Borromean windows of AABC and its parts, in Gaussian wells

Particles move in the three-dimensional continuum at zero total momentum, with H = Σkᵢpᵢ² + gΣxᵢⱼ v(rᵢⱼ), p = −i∇ and v(r) = −exp(−r²). Here k = ħ²/2m is 1 for A, 1/3 for B and 1/10 for C, and x is 0.75 for AA, 1 for AB, 0.7 for AC and 0.32 for BC. Like particles are bosons. For AAB, AAC, ABC and AABC, numbered as written, bound the critical g above which H has negative spectrum. Which can be bound while none of their parts is?

Bounds are rounded outwards (lower ones down, upper ones up), which can only narrow a proved window. The table's ratios come from the printed bounds, and are also rounded outwards.

Counting nodes at zero energy shows that p² + gv first binds at g₀ ∈ [2.684, 2.6841]. So a pair binds at g₀(kᵢ + kⱼ)/x, which is in [7.157, 7.158] for AA, [3.578, 3.579] for AB, [4.217, 4.218] for AC and [3.634, 3.635] for BC.
If the kinetic energy T is at least Σaᵢⱼpᵢⱼ², with each pᵢⱼ conjugate to rᵢⱼ, then H ≥ 0 for g ≤ g₀ min(a/x). The naive shares (kᵢ + kⱼ)/(number of bodies − 1) drop each pair's overall motion, and Hall and Post's (kᵢ + kⱼ)(mᵢ + mⱼ)/Σm do not. Better still, take a simplex with squared edges Dᵢⱼ, put (Dⱼₗ − Dᵢₗ)/2Dᵢⱼ of each spectator's pₗ into pᵢⱼ, match T whenever pᵢ = −pⱼ and the rest vanish, and tune D until a is nearly proportional to x. Shares and their equations are exact rationals, used unrounded, and decimals of a/x are rounded down. In the other direction, a trial state has negative energy above g = ⟨T⟩/⟨−Σxv⟩.

AAB. For AA and AB, the naive a/x = (4/3, 2/3) gives 1.789, and Hall and Post's (16/15, 16/15) gives 2.862. Edges D₁₂ = 3 and D₁₃ = 2 give p₁₂ = (p₁ − p₂)/2 and p₁₃ = (p₁ − p₃)/2 − (1/4)p₂. Matching needs
a₁₂ + (9/8) a₁₃ = 2
(1/4) a₁₂ + (17/16) a₁₃ = 4/3
so T = (4/5) p₁₂² + (16/15) (p₁₃² + p₂₃²). Now a/x ≥ (16/15, 16/15), and nothing binds up to 2.862. A Gaussian with ⟨r²⟩ ≈ (4.11, 2.79) has ⟨T⟩ ≤ 2.161 and ⟨Σxv⟩ ≤ −0.5176, so its energy is negative from g = 4.176.

AAC. For AA and AC, the naive a/x = (4/3, 11/14) gives 2.108, and Hall and Post's (4/9, 1.440) gives only 1.192. Edges D₁₂ = 29 and D₁₃ = 18 give p₁₂ = (p₁ − p₂)/2 and p₁₃ = (p₁ − p₃)/2 − (11/36)p₂. Matching needs
a₁₂ + 1.2978 a₁₃ ≈ 2
(1/4) a₁₂ + 1.0378 a₁₃ ≈ 1.1
so T ≈ 0.9084 p₁₂² + 0.8411 (p₁₃² + p₂₃²). Now a/x ≥ (1.211, 1.201), and nothing binds up to 3.223. A Gaussian with ⟨r²⟩ ≈ (4.25, 2.70) has ⟨T⟩ ≤ 1.886 and ⟨Σxv⟩ ≤ −0.3992, so its energy is negative from g = 4.725.

ABC. For AB, AC and BC, the naive a/x = (2/3, 11/14, 0.6770) gives 1.789, and Hall and Post's (8/21, 1.234, 1.257) gives only 1.022. Edges D₁₂ = 66, D₁₃ = 61 and D₂₃ = 38 give p₁₂ = (p₁ − p₂)/2 − (23/132)p₃, p₁₃ = (p₁ − p₃)/2 − (14/61)p₂ and p₂₃ = (p₂ − p₃)/2 − (5/76)p₁. Matching needs
a₁₂ + 0.5322 a₁₃ + 0.3201 a₂₃ ≈ 1.333
0.4546 a₁₂ + a₁₃ + 0.1885 a₂₃ ≈ 1.1
0.1061 a₁₂ + 0.0732 a₁₃ + a₂₃ ≈ 0.4333
so T ≈ 0.9022 p₁₂² + 0.6350 p₁₃² + 0.2911 p₂₃². Now a/x ≥ (0.9022, 0.9070, 0.9097), and nothing binds up to 2.421. A Gaussian with ⟨r²⟩ ≈ (3.39, 3.18, 2.18) has ⟨T⟩ ≤ 1.350 and ⟨Σxv⟩ ≤ −0.3798, so its energy is negative from g = 3.555.

AABC. For AA, AB, AC and BC, the naive a/x = (8/9, 4/9, 11/21, 0.4513) gives 1.192, and Hall and Post's (16/45, 16/45, 1.152, 1.173) gives only 0.954. Edges D₁₂ = 123, D₁₃ = 85, D₁₄ = 78 and D₃₄ = 44 give p₁₂ = (p₁ − p₂)/2, p₁₃ = (p₁ − p₃)/2 − (19/85)p₂ − (1/5)p₄, p₁₄ = (p₁ − p₄)/2 − (15/52)p₂ − (41/156)p₃ and p₃₄ = (p₃ − p₄)/2 − (7/88)(p₁ + p₂). Matching needs
a₁₂ + 1.0470 a₁₃ + 1.2433 a₁₄ ≈ 2
(1/4) a₁₂ + 1.0764 a₁₃ + 0.5826 a₁₄ + 0.3359 a₃₄ ≈ 1.333
(1/4) a₁₂ + 0.4906 a₁₃ + 1.0447 a₁₄ + 0.1768 a₃₄ ≈ 1.1
(9/50) a₁₃ + 0.1125 a₁₄ + a₃₄ ≈ 0.4333
so T ≈ 0.5616 p₁₂² + 0.7486 (p₁₃² + p₂₃²) + 0.5265 (p₁₄² + p₂₄²) + 0.2393 p₃₄². Now a/x ≥ (0.7487, 0.7486, 0.7521, 0.7479), and nothing binds up to 2.007. A Gaussian with ⟨r²⟩ ≈ (4.48, 3.18, 2.94, 1.84) has ⟨T⟩ ≤ 2.444 and ⟨Σxv⟩ ≤ −0.8283, so its energy is negative from g = 2.951.

Sums of correlated Gaussians (their number and time in brackets) give upper bounds. The last column is the critical g relative to the g at which one of the cluster's pairs first binds, so it is at most 1.
cluster | critical g ≥ | ≤, small basis | ≤, large basis | ratio
AAB | 2.862 | 3.354 (8, 0.09 s) | 3.336 (32, 0.6 s) | [0.799, 0.933]
AAC | 3.223 | 3.826 (8, 0.1 s) | 3.809 (32, 1 s) | [0.764, 0.904]
ABC | 2.421 | 2.925 (8, 0.1 s) | 2.898 (32, 0.6 s) | [0.676, 0.810]
AABC | 2.007 | 2.537 (10, 0.2 s) | 2.522 (48, 3.8 s) | [0.560, 0.705]
AAB is bound with no bound part for 3.336 < g ≤ 3.578. AAC is bound with no bound part for 3.809 < g ≤ 4.217. ABC is bound with no bound part for 2.898 < g ≤ 3.578. AABC has negative spectrum before any pair does, but ABC is only excluded up to 2.421, so which of them binds first is undecided.